A parabolic quantum dot with Dresselhaus coupling in a magnetic field

An electron in the continuum plane has H = ½π² + 4.5r² + (1/3)(σ_xπ_x − σ_yπ_y) − 0.1σ_z, with π = p + 1.25(−y, x) for a field B = 2.5, Pauli matrices σ and ħ = m = e = 1. Enclose E, the second level with J = L_z − σ_z/2 = 1/2.

Bounds, including intermediate ones, are rounded outwards (lower ones down, upper ones up). Relative gaps and percentages come from the printed numbers.

The Fock–Darwin frequencies are Ω = √(9 + 1.5625) = 3.25 and Ω ± B/2 = 4.5 and 2. With n₊ and n₋ circular quanta, L_z = n₊ − n₋ and the energy is 3.25 + 4.5n₊ + 2n₋ − 0.1σ_z. The coupling raises n₊ while turning ↓ to ↑, with the squared element (1/3·4.5)²(n₊ + 1)/3.25 = (9/13)(n₊ + 1), and raises n₋ while turning ↑ to ↓, with (16/117)(n₋ + 1). The sector is a chain with energies aᵢ and bonds bᵢ from i to i + 1:
i | n₊, n₋, spin | aᵢ | bᵢ²
0 | 0, 0, ↓ | 3.35 | 9/13
1 | 1, 0, ↑ | 7.65 | 16/117
2 | 1, 1, ↓ | 9.85 | 18/13
3 | 2, 1, ↑ | 14.15 | 32/117
4 | 2, 2, ↓ | 16.35 | 27/13
5 | 3, 2, ↑ | 20.65 | 16/39
6 | 3, 3, ↓ | 22.85 | 36/13
7 | 4, 3, ↑ | 27.15 | 64/117

Cutting the chain gives upper bounds. For lower bounds, Cauchy–Schwarz trades each bond b of the tail for shifts −w and −b²/w of its two sites. If the tail then stays above ε, there are at most as many levels below ε as negative pivots dᵢ = aᵢ − ε − bᵢ²/dᵢ₊₁.

Keep 3 sites, with w alternating between 0.22 and 0.033 from b₂ on. Site 3 becomes 14.15 − 0.033 − (18/13)/0.22 ≥ 7.8232, and site 4 becomes 16.35 − 0.22 − (32/117)/0.033 ≥ 7.8419. Every two sites these rise by 3.4 and 2.4. At ε = 7.7356:
  d₂ = 2.1144 − 0.22 ≈ 1.8944
  d₁ = −0.0856 − (16/117)/1.8944 ≈ −0.157788
  d₀ = −4.3856 + (9/13)/0.157788 ≈ 0.0020
With one negative pivot, E ≥ 7.7356. The plain cut at ε = 7.7428 has
  d₂ = 2.1072
  d₁ = −0.0928 − (16/117)/2.1072 ≈ −0.157698
  d₀ = −4.3928 + (9/13)/0.157698 ≈ −0.0027
With two negative pivots, E ≤ 7.7428.

Keep 6 sites, with w alternating between 0.028 and 0.15 from b₅ on. Site 6 becomes 22.85 − 0.15 − (16/39)/0.028 ≥ 8.0479853479, and site 7 becomes 27.15 − 0.028 − (36/13)/0.15 ≥ 8.6604615384. Every two sites these rise by 1.6 and 1.9. At ε = 7.7357744373:
  d₅ = 12.9142255627 − 0.028 ≈ 12.886226
  d₄ = 8.6142255627 − (27/13)/12.886226 ≈ 8.4530517
  d₃ = 6.4142255627 − (32/117)/8.4530517 ≈ 6.381869878
  d₂ = 2.1142255627 − (18/13)/6.381869878 ≈ 1.8972647955
  d₁ = −0.0857744373 − (16/117)/1.8972647955 ≈ −0.15785300908
  d₀ = −4.3857744373 + (9/13)/0.15785300908 ≈ 0.0000000015
With one negative pivot, E ≥ 7.7357744373. The plain cut at ε = 7.7357744390 has
  d₅ = 12.914225561
  d₄ = 8.614225561 − (27/13)/12.914226 ≈ 8.4534011
  d₃ = 6.414225561 − (32/117)/8.4534011 ≈ 6.381871214
  d₂ = 2.114225561 − (18/13)/6.381871214 ≈ 1.8972648393
  d₁ = −0.085774439 − (16/117)/1.8972648393 ≈ −0.15785300912
  d₀ = −4.385774439 + (9/13)/0.15785300912 ≈ −0.0000000013
With two negative pivots, E ≤ 7.7357744390.

In exact arithmetic, with gaps relative to the oscillator energy 3.25:
sites | first w | lower | upper | relative gap | seconds
2 | 0.073 | 7.734 | 7.806 | 0.022 | 0.04
3 | 0.22 | 7.7356 | 7.7428 | 0.0022 | 0.04
4 | 0.033 | 7.735773 | 7.735814 | 1.3e-5 | 0.04
5 | 0.17 | 7.73577439 | 7.73577517 | 2.4e-7 | 0.04
6 | 0.028 | 7.7357744373 | 7.7357744390 | 5.2e-10 | 0.04

The eigenstate's weights on sites 0 to 5 are about 0.03347, 0.92999, 0.03533, 0.00120, 4.6e-6 and 5.7e-8 (uncertified). They give ⟨σ_z⟩ ≈ 0.862. Second-order perturbation theory from site 1 gives 7.65 + (9/13)/4.3 − (16/117)/2.2 ≈ 7.7488, which is above the best upper bound by 0.40% of 3.25.

The lowest level at six values of J:
J | without the coupling | lower | upper
3/2 | 7.85 | 7.54778 | 7.54779
1/2 | 3.35 | 3.19390 | 3.19391
−1/2 | 3.15 | 3.08661 | 3.08662
−3/2 | 5.15 | 5.02669 | 5.02670
−5/2 | 7.15 | 6.96972 | 6.96973
−7/2 | 9.15 | 8.91530 | 8.91531
Of these, J = −1/2 is the lowest. Any other J has n₊ ≥ 2 or n₋ ≥ 4, so its quanta carry at least 8. Completing squares with a share 0.15 of that energy absorbs the coupling, and leaves at least 3.25 + 0.85·8 + min(0.1 − (2/13)/0.15, −0.1 − (8/117)/0.15) ≥ 9.124, so J = −1/2 is the ground state.